The magnetization curve of the spin-(5/2, ½, ½) Heisenberg distorted diamond chain

Each cell n ∈ ℤ has spins aₙ, bₙ and cₙ of lengths 5/2, ½ and ½ (ħ = 1), and

H = H₀ − h Sᶻ_total, with H₀ = Σₙ [aₙ·bₙ + cₙ·aₙ₊₁ + 0.25 bₙ·cₙ + 2 (aₙ·cₙ + bₙ·aₙ₊₁)].

Bound M, the ground state's Sᶻ per cell, for h ≥ 0.

Bounds on energies, M and h are rounded outwards (lower ones down, upper ones up). Widths come from the printed bounds.

Let e(h) be the ground-state energy per cell. At h = 5, the translates of

K = a₂·b₂ + c₁·a₂ + 0.125 b₁·c₁ + 0.125 b₂·c₂ + 2 a₂·c₂ + 2 b₁·a₂ − 5 aᶻ₂ − 3 bᶻ₁ − 2 bᶻ₂ − 2 cᶻ₁ − 3 cᶻ₂

add up to H. The lowest sectors of K begin at −16.631 for total Sᶻ = ½ (16 states), −16.653 for 3/2 (15), −16.059 for 5/2 (11) and −13.885 for 7/2 (5). So e(5) ≥ −16.653.

Below, L ≤ e comes in the same way from clusters of up to eight spins, with optimized weights. These are separate certificates, which are not printed, and L(5) = −16.51 improves on the bound from K. A matrix-product state with ⟨H₀⟩ ≤ ε and magnetization m (both rounded safely) gives e ≤ U = ε − hm, rounded up. Reversing all spins shows that M ≥ 0 for h > 0. A ground state at h is a trial state at h′, so (h′ − h)M ≤ U(h) − L(h′), and the best h′ on each side gives the last column. A cluster certificate proves M = 3.5 for h > 10.501.

h | ε | m | U | L | proved M
0 | −8.9859 | 1.5 | −8.9859 | −9.047 | within ±1.51
1 | −8.9859 | 1.5 | −10.4859 | −10.508 | 1.438 to 1.507
2 | −8.9859 | 1.5 | −11.9859 | −12.006 | 1.477 to 1.509
3 | −8.9859 | 1.5 | −13.4859 | −13.509 | 1.488 to 1.513
4 | −8.9859 | 1.5 | −14.9859 | −15.007 | 1.492 to 1.525
5 | −8.9859 | 1.5 | −16.4859 | −16.51 | 1.49 to 1.61
6 | −8.2382 | 1.6262 | −17.9954 | −18.088 | 1.49 to 1.96
7 | −5.6197 | 2.0309 | −19.836 | −19.953 | 1.74 to 2.33
8 | −2.9266 | 2.39 | −22.0466 | −22.16 | 2.09 to 2.67
9 | 0.1472 | 2.7516 | −24.6172 | −24.714 | 2.45 to 3.01
10 | 3.7789 | 3.1334 | −27.5551 | −27.622 | 2.84 to 3.39
11 | 7.5625 | 3.5 | −30.9375 | −30.9375 | 3.5

The trial energy −8.9859 − 1.5h exceeds L(0) by at most 0.0611 and L(5) by at most 0.0241, so 1.5 − 0.0611/h ≤ M ≤ 1.5 + 0.0241/(5 − h) in between. For 1.25 ≤ h ≤ 3.75, this keeps M within 1.451 to 1.520, where 3/2 is 3/7 of saturation. The trial state at h = 0 has, averaged over n, ⟨aᶻₙ⟩ = 2.281, ⟨bᶻₙ⟩ = −0.391, ⟨cᶻₙ⟩ = −0.391, ⟨aₙ·bₙ⟩ = −1.268, ⟨cₙ·aₙ₊₁⟩ = −1.268, ⟨bₙ·cₙ⟩ = 0.230, ⟨aₙ·cₙ⟩ = −1.627 and ⟨bₙ·aₙ₊₁⟩ = −1.627.

At h = 3, the rows 1 and 5 give (−10.508 + 13.4859)/2 ≤ M ≤ (−13.4859 + 16.51)/2. That interval depends on the cluster (a run of sites in the order a₁, b₁, c₁, a₂, …) as follows.

best of up to three clusters of each length, by the sum of both L | L(1) | L(5) | M(3) | width, as a part of saturation | time
a₁…a₂ | −10.727 | −17.381 | 1.37 to 1.95 | 17% | 0.06 s
a₁…b₂ | −10.708 | −17.267 | 1.38 to 1.90 | 15% | 0.1 s
a₁…c₂ | −10.59 | −16.595 | 1.44 to 1.56 | 3.4% | 0.4 s
a₁…a₃ | −10.508 | −16.54 | 1.488 to 1.528 | 1.1% | 1 s
first table (up to 8 spins) | −10.508 | −16.51 | 1.488 to 1.513 | 0.71% | 1 s

The rounded table can't prove an exactly flat plateau, but it limits how wide one can be. A state of magnetization M has ⟨H₀⟩ ≥ L + hM for every row of the first table. To be a ground state it must lie at or below every trial energy, which is possible only between the fields listed here for chosen values of M.

M | ⟨H₀⟩ ≥ | lowest h | highest h
1/2 | −9.047 | 0 | (−8.9859 + 9.047)/(1.5 − 0.5) ≤ 0.07
3/2 | −9.006 | 0 | (−8.2382 + 9.006)/(1.6262 − 1.5) ≤ 6.09
5/2 | −2.16 | (−2.16 + 5.6197)/(2.5 − 2.0309) ≥ 7.37 | (0.1472 + 2.16)/(2.7516 − 2.5) ≤ 9.18